Counting the levels of the Deutsch potential

In the continuum in three dimensions, H = −½∇² + V(r) in atomic units, with V(r) = −(1 − e^(−2r))/r. For E = −0.008, −0.014 and −0.03, limit the number N(ℓ) of levels below E with angular momentum ℓ, and the total Σ(2ℓ + 1)N(ℓ).

Limits and their constants are rounded outwards to the digits shown (lower ones down, upper ones up), before being turned into whole counts; bounds on q may have an extra margin. The tables' limits and the percentages come from the printed numbers.

In t = ln r, N(ℓ) counts the levels of −d²/dt² − q below −λ², where λ = ℓ + ½ and q = r²(E − V)/0.5. At E = −0.008, q = 2r(1 − 0.008r − e^(−2r)), which peaks at r ≈ 62 and vanishes at 125. As q ≤ 62.51 ≤ 8.5², only ℓ ≤ 7 can count (Hardy). Each nodal interval needs its own share of ∫q₊^p dt, where q₊ = max(q, 0) (Bargmann for p = 1, otherwise Glaser–Martin–Grosse–Thirring):
∫q₊ dt ≈ 124.00, times 1/2, gives N ≤ 62.01/λ
∫q₊² dt ≈ 5206.6, times 3/16, gives N ≤ 976.3/λ³
∫q₊⁴ dt ≈ 1.3951×10⁷, times 945/8192, gives N ≤ 1610000/λ⁷
∫√q₊ dt ≈ 23.578, times 2/π, gives N ≤ 15.02, as V is monotonic (Calogero–Cohn)
Solvable wells in t, with y ∝ r^b, give both limits. Morse's c + A(2y − y²) has ⌈(√A − √(λ² − c))/|b| − ½⌉ levels. A negative count means none. Interval arithmetic proves:
(a) Aimed at ℓ = 0, y = r/62 allows q ≥ −0.37 + 62(2y − y²), so N ≥ ⌈7.374 − √(λ² + 0.37)⌉.
(b) Aimed at ℓ = 5, y = r/62 allows q ≤ 1.99 + 61(2y − y²), so N ≤ ⌈7.311 − √(λ² − 1.99)⌉ for λ² > 1.99.
(c) Aimed at ℓ = 0, y = r/68 allows q ≤ 69(2y − y²), so N ≤ ⌈7.807 − λ⌉.
The table has the three integral limits that depend on λ, which are to be rounded down, and the lettered ones, which are to be rounded up. Then come the range that all the limits prove, Calogero and Cohn's included, and the true N from a validated node count.
ℓ | p=1 | p=2 | p=4 | (a) | (b) | (c) | proved | N
0 | 124.1 | 7820 | 207000000 | 6.58 | none | 7.31 | 7–8 | 7
1 | 41.4 | 290 | 94300 | 5.75 | 6.81 | 6.31 | 6–7 | 6
2 | 24.9 | 62.5 | 2640 | 4.80 | 5.25 | 5.31 | 5–6 | 5
3 | 17.8 | 22.8 | 251 | 3.82 | 4.11 | 4.31 | 4–5 | 4
4 | 13.8 | 10.8 | 43.1 | 2.83 | 3.04 | 3.31 | 3–4 | 3
5 | 11.3 | 5.87 | 10.6 | 1.84 | 1.995 | 2.31 | 2 | 2
6 | 9.54 | 3.56 | 3.29 | 0.84 | 0.97 | 1.31 | 1 | 1
7 | 8.27 | 2.32 | 1.21 | −0.16 | −0.05 | 0.31 | 0 | 0
The total, 140, is bracketed by 7 + 18 + 25 + 28 + 27 + 22 + 13 = 140 and 8 + 21 + 30 + 35 + 36 + 22 + 13 = 165. For ℓ ≤ 7, Bargmann alone allows 961, and all the integrals 439. Numerically, as λ rises from ½, N drops at λ ≈ 1.37, 2.40, 3.41, 4.41, 5.41, 6.41 and 7.41. These have Σλ ≈ 30.82 and Σλ³ ≈ 970.4, which are 50% and 99% of their Lieb–Thirring limits, 62.01 and 976.3.

At E = −0.014, q = r(2 − 0.028r − 2e^(−2r)), which peaks at r ≈ 36 and vanishes at 71.4. As q ≤ 35.72 ≤ 6.5², only ℓ ≤ 5 can count. The integrals are about 70.429, 1699.0, 1487500 and 17.515, so N ≤ 35.22/λ, 318.6/λ³, 171600/λ⁷ and 11.16.
(a) Aimed at ℓ = 4, y = r/36 allows q ≥ −1.41 + 37(2y − y²), so N ≥ ⌈5.582 − √(λ² + 1.41)⌉.
(b) Aimed at ℓ = 0, y = r/33 allows q ≥ −0.4 + 34(2y − y²), so N ≥ ⌈5.330 − √(λ² + 0.4)⌉.
(c) Aimed at ℓ = 0, y = r/36 allows q ≤ 36(2y − y²), so N ≤ ⌈5.500 − λ⌉.
ℓ | p=1 | p=2 | p=4 | (a) | (b) | (c) | proved | N
0 | 70.5 | 2550 | 22000000 | 4.29 | 4.52 | 5.00 | 5 | 5
1 | 23.5 | 94.4 | 10100 | 3.66 | 3.70 | 4.00 | 4 | 4
2 | 14.1 | 20.4 | 282 | 2.81 | 2.75 | 3.00 | 3 | 3
3 | 10.1 | 7.44 | 26.7 | 1.88 | 1.77 | 2.00 | 2 | 2
4 | 7.83 | 3.50 | 4.60 | 0.92 | 0.78 | 1.00 | 1 | 1
5 | 6.41 | 1.92 | 1.13 | −0.05 | −0.21 | 0.00 | 0 | 0
The total is exactly 5 + 12 + 15 + 14 + 9 = 55.

At E = −0.03, q = r(2 − 0.06r − 2e^(−2r)), which peaks at r ≈ 17 and vanishes at 33.3. As q ≤ 16.67 ≤ 4.5², only ℓ ≤ 3 can count. The integrals are about 32.333, 368.68, 70529 and 11.563, so N ≤ 16.17/λ, 69.13/λ³, 8136/λ⁷ and 7.37.
(a) Aimed at ℓ = 2, y = r/17 allows q ≥ −1.52 + 18(2y − y²), so N ≥ ⌈3.742 − √(λ² + 1.52)⌉.
(b) Aimed at ℓ = 0, y = r/15 allows q ≥ −0.44 + 16(2y − y²), so N ≥ ⌈3.500 − √(λ² + 0.44)⌉.
(c) Aimed at ℓ = 0, y = r/17 allows q ≤ 17(2y − y²), so N ≤ ⌈3.624 − λ⌉.
ℓ | p=1 | p=2 | p=4 | (a) | (b) | (c) | proved | N
0 | 32.4 | 554 | 1050000 | 2.41 | 2.66 | 3.13 | 3–4 | 3
1 | 10.8 | 20.5 | 477 | 1.80 | 1.85 | 2.13 | 2–3 | 3
2 | 6.47 | 4.43 | 13.4 | 0.95 | 0.91 | 1.13 | 1–2 | 2
3 | 4.62 | 1.62 | 1.27 | 0.03 | −0.07 | 0.13 | 1 | 1
The total, 29, is bracketed by 3 + 6 + 5 + 7 = 21 and 4 + 9 + 10 + 7 = 30.

Where the rounded working above lands on a short decimal, the bound is taken one unit further out, to allow for the digits not shown.